Casimir inequalities for a spin-½ Heisenberg strip with four sites, one square and four heptagons per cell

Each cell n ∈ ℤ has spins aₙ, bₙ, cₙ and dₙ of length ½ (ħ = 1), and

H = Σₙ [4 (aₙ·cₙ + bₙ·aₙ₊₁ + cₙ·bₙ₊₁) + aₙ·dₙ + dₙ·cₙ₊₁ + dₙ·dₙ₊₁].

Bound the ground-state energy per cell, e, in exact rationals by adding angular momenta.

Bounds and percentage ranges are rounded outwards (lower ends down, upper ends up), but a fraction's decimal after ≈ is rounded to the nearest. The gap and percentages come from the printed bounds.

Averaged over n, let x = ⟨aₙ·cₙ⟩, y = ⟨aₙ·dₙ + dₙ·cₙ₊₁⟩/2, z = ⟨bₙ·aₙ₊₁ + cₙ·bₙ₊₁⟩/2 and u = ⟨dₙ·dₙ₊₁⟩, so that e = 4x + 2y + 8z + u. A block here is two groups of spins, with one coupling inside each and one between them. The pairs in a group of total length A add up to [A(A + 1) − Σs(s + 1)]/2, and groups of lengths A ≥ B have a scalar product in [−B(A + 1), AB]. A block's lowest level, averaged over its images under the lattice's symmetries, is a linear inequality on the means, and a linear program combines these.

Single bonds give x ≥ −3/4, y ≥ −3/4, z ≥ −3/4 and u ≥ −3/4, so e ≥ −3 − 3/2 − 6 − 3/4 = −45/4 = −11.25.

Blocks of three spins:
- c₁·(a₁ + b₂) ≥ −½×(1 + 1), so x + z ≥ −1 (the last optimum had −3/2).
- d₁·(a₁ + c₂) ≥ −½×(1 + 1), so y ≥ −1/2 (was −3/4).
- b₂·(c₁ + a₃) ≥ −½×(1 + 1), so z ≥ −1/2 (was −3/4).
- d₂·(d₁ + d₃) ≥ −½×(1 + 1), so u ≥ −1/2 (was −3/4).
Then e = 4(x + z) + 2y + 4z + u ≥ −4 − 1 − 2 − 1/2 = −15/2 = −7.5. An optimal point is x = −1/2, y = −1/2, z = −1/2, u = −1/2.

Blocks of four spins:
- a₂·(b₁ + c₂ + d₂) ≥ −½×(3/2 + 1), so x + y + z ≥ −5/4 (was −3/2).
- d₂·(d₁ + a₂ + d₃) ≥ −½×(3/2 + 1), so y + 2u ≥ −5/4 (was −3/2).
Then e = (3/2)(x + y + z) + (5/2)(x + z) + (1/2)(y + 2u) + 4z ≥ −15/8 − 5/2 − 5/8 − 2 = −7. An optimal point is x = −1/2, y = −1/4, z = −1/2, u = −1/2. Such blocks of five or six gain nothing in x, y, z and u alone.

Bring in the uncoupled p = ⟨cₙ·dₙ + dₙ·aₙ₊₁⟩/2, q = ⟨bₙ·dₙ + dₙ·bₙ₊₁⟩/2, r = ⟨aₙ·bₙ₊₁ + bₙ·cₙ₊₁⟩/2 and t = ⟨bₙ·dₙ₊₁ + dₙ·bₙ₊₂⟩/2, which must cancel in the end:
- With b₁ + c₂ + d₂ of length ½ or 3/2, 3 a₂·(b₁ + c₂ + d₂) + b₁·c₂ + b₁·d₂ + c₂·d₂ is at least −9/4 − 3/4 = −3 or −15/4 + 3/4 = −3, so 3x + 3y + 3z + p + r + t ≥ −3.
- (a₁ + c₁ + b₂)² ≥ 3/4 (spin ½ or more) puts its three pairs' sum at or above (3/4 − 3×3/4)/2, so x + z + r ≥ −3/4.
- With d₁ + c₂ + d₂ of length ½ or 3/2, −3 b₁·(d₁ + c₂ + d₂) + d₁·c₂ + d₁·d₂ + c₂·d₂ is at least −3/4 − 3/4 = −3/2 or −9/4 + 3/4 = −3/2, so y + u + p − 3q − 3r − 3t ≥ −3/2.
- (d₁ + b₂ + d₂)² ≥ 3/4 (spin ½ or more) puts its three pairs' sum at or above (3/4 − 3×3/4)/2, so u + 2q ≥ −3/4.
- With b₁ + d₂ of length 0 or 1, −2 c₂·(b₁ + d₂) + b₁·d₂ is at least 0 − 3/4 = −3/4 or −1 + 1/4 = −3/4, so −2p − 2r + t ≥ −3/4.
Then e = (5/9)(3x + 3y + 3z + p + r + t) + (x + z) + (4/3)(x + z + r) + (1/3)(y + u + p − 3q − 3r − 3t) + 4z + (1/6)u + (1/2)(u + 2q) + (4/9)(−2p − 2r + t) ≥ −5/3 − 1 − 1 − 1/2 − 2 − 1/12 − 3/8 − 1/3 = −167/24 ≈ −6.9583. An optimal point is x = −1/2, y = −11/48, z = −1/2, u = −1/2, p = 11/48, q = −1/8, r = 1/4, t = 5/24.

All two-group blocks of up to six among nine consecutive spins (ordered a₁, b₁, c₁, d₁, a₂, …), with 20 unknowns, give e ≥ −539/79 ≈ −6.8228 from 11 inequalities, a separate certificate that is not printed. The uncoupled p, q, r and t were picked with hindsight, by trying subsets of the means in this program's certificate.

From above, take products of blocks in which two groups at full length are coupled to their least total spin. The projection theorem gives the moments, and a bond between blocks has their product. Periods of 1 and 2 cells were searched.
- Single spins, repeated every two cells: point a₁, b₁, b₂, c₂, d₂ up and c₁, d₁, a₂ down. Then x = −1/4, y = −1/4, z = (−2×1/4 + 2×1/4)/4 = 0 and u = −1/4, so e ≤ −7/4 = −1.75.
- Pairs, repeated every cell: couple b₁ with a₂ to a singlet, so that ⟨b₁·a₂⟩ = −3/4; likewise d₁ with c₂. Then x = 0, y = (0 − 3/4)/2 = −3/8, z = (−3/4 + 0)/2 = −3/8 and u = 0, so e ≤ −15/4 = −3.75.
- Up to five spins, repeated every cell: couple a₁ + b₂ (spin 1) with c₁ + d₁ (spin 1) to a singlet, so that, for example, ⟨a₁·c₁⟩ = −1/2. Then x = −1/2, y = (−1/2 + 0)/2 = −1/4, z = (0 − 1/2)/2 = −1/4 and u = 0, so e ≤ −9/2 = −4.5.

Numerically, weighted clusters of 13 spins certify e ≥ −6.223 (0.5 s for the best cluster tried), and a matrix-product state of bond dimension 32 certifies e ≤ −5.791 (2 s). The gap between the rational bounds −539/79 (from all two-group blocks) and −9/2 is 2.32, about 40% of |e| ≈ 5.791. By the numerical bounds, the rational lower bound's own error is 25 to 45% of that gap.

The matrix-product state has x = −0.4319, y = −0.0918, z = −0.4354, u = −0.3966, p = 0.0680, q = −0.0328, r = 0.1742 and t = 0.0445 (uncertified). Its excess over −167/24, which includes its own error, is the sum of each inequality's slack times its multiplier:

inequality | slack | multiplier | product
3x + 3y + 3z + p + r + t ≥ −3 | 0.4094 | 5/9 | 0.2274
x + z ≥ −1 | 0.1327 | 1 | 0.1327
x + z + r ≥ −3/4 | 0.0569 | 4/3 | 0.0759
y + u + p − 3q − 3r − 3t ≥ −3/2 | 0.5219 | 1/3 | 0.1740
z ≥ −1/2 | 0.0646 | 4 | 0.2584
u ≥ −1/2 | 0.1034 | 1/6 | 0.0172
u + 2q ≥ −3/4 | 0.2878 | 1/2 | 0.1439
−2p − 2r + t ≥ −3/4 | 0.3101 | 4/9 | 0.1378

These products, from the rounded means, add up to 1.1673.

With coupling J on the y and u bonds, e = 4x + 2Jy + 8z + Ju. Keep to coupled pairs. Other blocks then matter too:
- d₂·(d₁ + a₂ + c₃ + d₃) ≥ −½×(2 + 1), so y + u ≥ −3/4.

J | optimal x, y, z, u | e ≥
0 to 4 | −1/2, −1/4, −1/2, −1/2 | −6 − J
4 to 16 | −1/4, −1/2, −1/2, −1/4 | −5 − (5/4)J